Barta's rule for spinless fermions on a graph of six sites and eleven bonds

The bonds ⟨ij⟩ are 1–2, 1–3, 1–4, 2–3, 2–4, 2–5, 3–5, 3–6, 4–5, 4–6, 5–6. N fermions have H = Σ [V nᵢnⱼ − t(cᵢ†cⱼ + cⱼ†cᵢ)]. Does Barta's rule, that E₀ ≥ min Hψ/ψ for positive ψ, apply to the lowest level E₀ of the sector named? Enclose that level.
  (a) N = 2; t = 3; V = −4; odd under the site swap (1 6)(2 5)(3 4) and odd under the site swap (1 6)(2 5)
  (b) N = 2; t = 2 on 2–3, 2–4, 3–5, 4–5 and −2 elsewhere; V = −1 on 2–5 and 6 elsewhere; odd under the site swap (1 6)(2 5)(3 4) and odd under the site swap (1 6)(2 5)
  (c) N = 2; t = 2; V = 1; odd under the site swap (1 6)(2 5)(3 4) and odd under the site swap (1 6)(2 5)

Bounds are rounded outwards (lower ones down, upper ones up). Percentages come from the rounded numbers as printed.

(a) Label each site by its occupation, and order the creation operators by site. A symmetry relabels them, and reordering gives a sign. The amplitudes (with their weights) are ψ₁ on 110000 (2), ψ₂ on 101000 (4), ψ₃ on 100010 (2), ψ₄ on 100001 (1), ψ₅ on 011000 (4), ψ₆ on 010010 (1). Configurations unrelated to these vanish in this sector. The weight w counts the configurations that share an amplitude, up to a sign. H is symmetric for the squared norm Σ wψ², and ⟨H⟩ = Σ wψ(Hψ)/Σ wψ². Now
  (Hψ)₁ = −4ψ₁ − 6ψ₂ − 3ψ₃ + 6ψ₅
  (Hψ)₂ = −3ψ₁ − 4ψ₂ − 3ψ₃ − 3ψ₄ − 3ψ₅
  (Hψ)₃ = −3ψ₁ − 6ψ₂ − 3ψ₄ − 6ψ₅ − 3ψ₆
  (Hψ)₄ = −12ψ₂ − 6ψ₃
  (Hψ)₅ = 3ψ₁ − 3ψ₂ − 3ψ₃ − ψ₅ − 3ψ₆
  (Hψ)₆ = −6ψ₃ − 12ψ₅ − 4ψ₆
The rule needs every off-diagonal element of H to be negative or zero. Around ψ₂ → ψ₁ → ψ₅ → ψ₂ the elements are −3, 6, −3. An odd number are positive, and changing the signs of amplitudes keeps the elements' product. So they cannot all be made negative, and the rule does not apply.

For an upper bound, ψ = (3, 6, 8, 8, 4, 8) has Hψ = (−48, −93, −117, −120, −61, −128) and ⟨H⟩ = (−288 − 2232 − 1872 − 960 − 976 − 1024)/(18 + 144 + 128 + 64 + 64 + 64) = −3676/241 ≤ −15.2531.

Making every off-diagonal element negative can only lower E₀, as replacing ψ by |ψ| shows, and then the rule holds. That matrix maps (9, 8, 10, 9, 7, 11) to (−156, −137, −177, −156, −121, −188), so E₀ ≥ −177/10 = −17.7. Completing squares keeps the signs:
  ⟨ψ|H + 16|ψ⟩ = 3(−ψ₃ − 2ψ₅ + 2ψ₆)² + (1/4)(−6ψ₂ − 3ψ₃ + 8ψ₄)² + (3/2)(4ψ₁ − 2ψ₂ − ψ₃ + 2ψ₅)² + (3/14)(−2ψ₂ − 5ψ₃ + 14ψ₅)² + (1/700)(150ψ₂ − 101ψ₃)² + (133/25)ψ₃² ≥ 0,
so E₀ ≥ −16.

Hence −16 ≤ E₀ ≤ −15.2531, a gap of 6.6% of the trial energy's depth below the best unsymmetrized configuration (at −4). Numerically (uncertified) E₀ ≈ −15.2660, so the lower bound has 98% of the slack.

(b) Now
  (Hψ)₁ = 6ψ₁ − 4ψ₂ + 2ψ₃ − 4ψ₅
  (Hψ)₂ = −2ψ₁ + 6ψ₂ − 2ψ₃ + 2ψ₄ + 2ψ₅
  (Hψ)₃ = 2ψ₁ − 4ψ₂ + 2ψ₄ + 4ψ₅ + 2ψ₆
  (Hψ)₄ = 8ψ₂ + 4ψ₃
  (Hψ)₅ = −2ψ₁ + 2ψ₂ + 2ψ₃ + 4ψ₅ − 2ψ₆
  (Hψ)₆ = 4ψ₃ − 8ψ₅ − ψ₆
Around ψ₂ → ψ₁ → ψ₃ → ψ₂ the elements are −2, 2, −4, so again the rule does not apply.

For an upper bound, ψ = (1, −2, −6, 5, 3, 7) has Hψ = (−10, 14, 46, −40, −20, −55) and ⟨H⟩ = (−20 − 112 − 552 − 200 − 240 − 385)/(2 + 16 + 72 + 25 + 36 + 49) = −7.545. Yet (1, 1, 3, 3, 1, 1) goes to (4, 6, 10, 20, 8, 3), from which the rule would give the false E₀ ≥ 3.

With its off-diagonal elements made negative, H maps (4, 4, 10, 9, 5, 11) to (−32, −32, −84, −72, −38, −91), so E₀ ≥ −42/5 = −8.4. Better,
  ⟨ψ|H + 8|ψ⟩ = 2(2ψ₂ + ψ₃ + 2ψ₄)² + (1/7)(4ψ₃ − 8ψ₅ + 7ψ₆)² + (4/7)(7ψ₁ − 2ψ₂ + ψ₃ − 2ψ₅)² + (1/28)(5ψ₂ + 12ψ₃ + 32ψ₅)² + (1/6)(−13ψ₂ + 6ψ₃)² + (1399/84)ψ₂² ≥ 0,
so E₀ ≥ −8.

Hence −8 ≤ E₀ ≤ −7.545, a gap of 7.0% of the trial energy's depth below the best unsymmetrized configuration (at −1). Numerically E₀ ≈ −7.5653, so the lower bound has 96% of the slack.

(c) Now
  (Hψ)₁ = ψ₁ − 4ψ₂ − 2ψ₃ + 4ψ₅
  (Hψ)₂ = −2ψ₁ + ψ₂ − 2ψ₃ − 2ψ₄ − 2ψ₅
  (Hψ)₃ = −2ψ₁ − 4ψ₂ − 2ψ₄ − 4ψ₅ − 2ψ₆
  (Hψ)₄ = −8ψ₂ − 4ψ₃
  (Hψ)₅ = 2ψ₁ − 2ψ₂ − 2ψ₃ + 3ψ₅ − 2ψ₆
  (Hψ)₆ = −4ψ₃ − 8ψ₅ + ψ₆
Around ψ₂ → ψ₁ → ψ₅ → ψ₂ the elements are −2, 4, −2, so again the rule does not apply.

For an upper bound, ψ = (3, 5, 8, 9, 3, 6) has Hψ = (−21, −41, −68, −72, −23, −50) and ⟨H⟩ = (−126 − 820 − 1088 − 648 − 276 − 300)/(18 + 100 + 128 + 81 + 36 + 36) = −1086/133 ≤ −8.1654.

With its off-diagonal elements made negative, H maps (5, 5, 8, 8, 4, 7) to (−47, −45, −76, −72, −38, −57), so E₀ ≥ −19/2 = −9.5. Better,
  ⟨ψ|H + 9|ψ⟩ = (2/5)(−2ψ₃ − 4ψ₅ + 5ψ₆)² + (1/9)(−8ψ₂ − 4ψ₃ + 9ψ₄)² + (4/5)(5ψ₁ − 2ψ₂ − ψ₃ + 2ψ₅)² + (3/5)(−ψ₂ − 2ψ₃ + 8ψ₅)² + (17/3465)(77ψ₂ − 38ψ₃)² + (334/77)ψ₃² ≥ 0,
so E₀ ≥ −9.

Hence −9 ≤ E₀ ≤ −8.1654, a gap of 10% of the trial energy's depth below the best unsymmetrized configuration (at 0). Numerically E₀ ≈ −8.1756, so the lower bound has 99% of the slack.